Is the CCSD density matrix that of any state? Methylmagnesium chloride (CH₃MgCl) with C–H1 at 1.3 Å, (10e, 9o)

The model geometry is C3v, with these bond lengths in Å: Mg–C 2.08; Mg–Cl 2.21; each C–H 1.10. Angles: C–Mg–Cl 180°, H1–C–Mg 111°. From there C–H1 is set to 1.3 Å, the pieces moving rigidly. H is the Coulomb Hamiltonian of 10 electrons in the 9 natural orbitals of a ¹A′ CASSCF/cc-pVDZ solution, with 14 inner orbitals (11 a′, 3 a″) kept full. This finite model is defined by its integrals in double precision, and its lower bounds say nothing about the continuum.

Orbitals (Cs labels; main atomic weights; outer means beyond the valence shells):
1 (a′): Cl 3s
2 (a′), 3 (a″), 4 (a′): Cl 3p
5 (a′): σ(C–H1); H1 1s 47%, C 2p 46%
6 (a′): σ*(C–H1); H1 1s 52%, C 2p 36%
7 (a′), 8 (a″), 9 (a′): outer Cl d

The determinant Φ with occupations |222220000⟩ lies at −698.7842 hartree. E is H's lowest singlet eigenvalue, in millihartree (mEh) from there, and −E will be called the correlation energy. Which positivity conditions do the CCSD moments break, and does that take the CCSD energy below E?

Energy bounds are rounded outwards (lower ones down, upper ones up), and the Hartree–Fock, MP2, CCSD and CCSD(T) energies towards E. The bounds' gaps, and the percentages that follow, come from the printed numbers.

⟨H⟩ is linear in the one- and two-electron density matrices (the moments), so its minimum under conditions that every state obeys is a lower bound, here certified in interval arithmetic. The minimizing moments are called the optimum. With annihilators a, occupations n = a†a and their total N, ⟨B†B⟩ ≥ 0 for any linear combination B of monomials aa (D), a†a† (Q) or a†a (G). For aaa (T1) or a†aa (T2), the three-electron terms cancel in ⟨B†B + BB†⟩ ≥ 0. The moments are spin-invariant, and obey the sum rules ⟨X(N − 10)⟩ = ⟨XS_z⟩ = 0 for X = 1 or a†a.

Full CI (2,744 ¹A′ functions) gives a state Ψ with the leading weights |222220000⟩ 0.961, |222202000⟩ 0.016, |221120110⟩ 0.0043, |212120101⟩ 0.0043, |222020200⟩ 0.0029, |211220011⟩ 0.0025. Ψ proves E ≤ −70.143 and is numerically exact, so a lower bound's gap to that is its own slack. MP2, CCSD (iterated from the CISD amplitudes) and CCSD(T) are floating-point values for the same H, on the restricted Hartree–Fock solution that Φ relaxes to. Its HOMO–LUMO gap is 0.93 hartree. In mEh from Φ, it lies at −0.040, MP2 at −55.791, CCSD at −69.832 and CCSD(T) at −70.051.

The CCSD moments are symmetrized matrix elements between its left (Λ) and right states. They obey the sum rules and give its energy, but since the two states differ, squares need not be positive. Like the optima, they are uncertified. In this selection, n with no arrow counts both spins, and S is an orbital's spin.
rounded mean of | Ψ | CCSD | DQG+T1+T2 | DQG
n₁ | 1.999 | 1.999 | 1.999 | 1.998
n₂, n₃ | 1.989 | 1.989 | 1.989 | 1.985
n₄ | 1.978 | 1.978 | 1.978 | 1.980
n₅ | 1.967 | 1.967 | 1.967 | 1.967
n₆ | 0.033 | 0.033 | 0.033 | 0.033
n₇ | 0.017 | 0.016 | 0.017 | 0.020
n₈, n₉ | 0.015 | 0.014 | 0.015 | 0.016
a†₆↑a†₆↓a₅↓a₅↑ | −0.127 | −0.127 | −0.127 | −0.127
a†₇↑a†₇↓a₄↓a₄↑ | −0.054 | −0.054 | −0.054 | −0.042
a†₈↑a†₈↓a₄↓a₄↑ | −0.042 | −0.042 | −0.042 | −0.049
S₄·S₇ | −0.006 | −0.006 | −0.006 | −0.007
S₃·S₈ | −0.005 | −0.005 | −0.005 | −0.005

An eigenvalue is the least value of a condition's mean square over B with coefficients of norm 1. For the CCSD moments:
condition | eigenvalue | its operator B
D | −0.00002 | 1.00 a₉↑a₇↑ + …
Q | −0.00002 | 0.68 a†₃↑a†₃↓ + 0.68 a†₂↑a†₂↓ + 0.22 a†₁↑a†₁↓ − 0.16 a†₄↑a†₄↓ + …
G | −0.00002 | 0.70 a†₄↑a₇↑ − 0.70 a†₄↓a₇↓ + …
T1 | above −10⁻⁵ | –
T2 | −0.00002 | 0.54 a†₄↑a₇↑a₁↑ − 0.54 a†₄↓a₇↓a₁↑ − 0.54 a†₄↓a₇↑a₁↓ + 0.18 a†₁↑a₇↑a₄↑ − 0.18 a†₁↓a₇↓a₄↑ + …

CCSD violates D, for example on orbitals 2, 3 [Cl 3p] and 8, 9 [outer Cl d]. Take B₁ = a₃↑a₂↑ and B₂ = a₉↑a₈↑.
rounded mean of | Ψ | CCSD
B₁†B₁ = n₂↑n₃↑ | 0.989288 | 0.989404
B₂†B₂ = n₈↑n₉↑ | 0.000495 | 0.000413
B₁†B₂ = a†₂↑a†₃↑a₉↑a₈↑ | 0.020662 | 0.020395
In the last column the cross term's size exceeds the Cauchy–Schwarz limit √(0.989404×0.000413) = 0.020214. For B = B₁ − 45B₂, ⟨B†B⟩ = 0.989404 + 2025×0.000413 − 90×0.020395 = −0.009821, against 0.132083 in Ψ.

CCSD violates Q, for example on orbitals 3, 4 [Cl 3p] and 7, 8 [outer Cl d]. Take B₁ = a†₇↑a†₈↑ and B₂ = a†₃↑a†₄↑.
rounded mean of | Ψ | CCSD
B₁†B₁ = (1−n₇↑)(1−n₈↑) = 1 − n₇↑ − n₈↑ + n₇↑n₈↑ | 0.985705 | 0.985897
B₂†B₂ = (1−n₃↑)(1−n₄↑) = 1 − n₃↑ − n₄↑ + n₃↑n₄↑ | 0.001401 | 0.001302
B₁†B₂ = a₈↑a₇↑a†₃↑a†₄↑ = a†₃↑a†₄↑a₈↑a₇↑ | 0.036373 | 0.036015
In the last column the cross term's size exceeds the Cauchy–Schwarz limit √(0.985897×0.001302) = 0.035828. For B = B₁ − 26B₂, ⟨B†B⟩ = 0.985897 + 676×0.001302 − 52×0.036015 = −0.006731, against 0.041385 in Ψ.

CCSD violates G, for example on orbitals 2, 3 [Cl 3p] and 8, 9 [outer Cl d]. Take B₁ = a†₉↑a₃↓, B₂ = a†₈↑a₂↓ and B₃ = a†₂↑a₈↓.
rounded mean of | Ψ | CCSD
B₁†B₁ = n₃↓(1−n₉↑) = n₃↓ − n₃↓n₉↑ | 0.987967 | 0.988121
B₂†B₂ = n₂↓(1−n₈↑) = n₂↓ − n₂↓n₈↑ | 0.987967 | 0.988121
B₃†B₃ = (1−n₂↑)n₈↓ = n₈↓ − n₂↑n₈↓ | 0.000890 | 0.000819
B₁†B₂ = a†₃↓a₉↑a†₈↑a₂↓ = −a†₃↓a†₈↑a₉↑a₂↓ | 0.000262 | 0.000276
B₁†B₃ = a†₃↓a₉↑a†₂↑a₈↓ = a†₂↑a†₃↓a₉↑a₈↓ | 0.028464 | 0.028210
B₂†B₃ = a†₂↓a₈↑a†₂↑a₈↓ = −a†₂↑a†₂↓a₈↓a₈↑ | 0.004712 | 0.004926
For B = 4B₁ + B₂ − 141B₃, the last column gives ⟨B†B⟩ = 16×0.988121 + 0.988121 + 19881×0.000819 + 8×0.000276 − 1128×0.028210 − 282×0.004926 = −0.127208, against 1.055449 in Ψ.

The lower bounds L are:
conditions | L | gap over −E | seconds
DQ | −296.205 | 322% | 0.6
DQG | −74.949 | 6.9% | 0.8
DQG+T1 | −71.452 | 1.9% | 1.7
DQG+T1+T2 | −70.196 | 0.076% | 17
Each comes with an identity ⟨H⟩ − L = a sum of squares, which holds for any moments that obey the sum rules. Split by condition, the certificates found give, in mEh:
certificate | moments | D | Q | G | T1 | T2 | rounding | ⟨H⟩ − L
DQ | Ψ | 96.968 | 129.093 | – | – | – | 0.001 | 226.062
DQ | CCSD | 97.235 | 129.138 | – | – | – | 0.000 | 226.373
DQG | Ψ | 0.297 | 1.377 | 3.131 | – | – | 0.001 | 4.806
DQG | CCSD | 0.266 | 1.448 | 3.403 | – | – | 0.000 | 5.117
DQG+T1 | Ψ | 0.002 | 0.237 | 0.512 | 0.556 | – | 0.002 | 1.309
DQG+T1 | CCSD | 0.001 | 0.186 | 0.907 | 0.526 | – | 0.000 | 1.620
DQG+T1+T2 | Ψ | 0.000 | 0.001 | 0.006 | 0.001 | 0.045 | 0.000 | 0.053
DQG+T1+T2 | CCSD | 0.000 | 0.003 | 0.000 | 0.000 | 0.361 | 0.000 | 0.364

CCSD is at least 0.311 mEh above E (about 0.44% of −E), although no state has its moments. CCSD(T) is at least 0.092 mEh above E (about 0.13% of −E). MP2 is at least 14.352 mEh above E (about 20% of −E).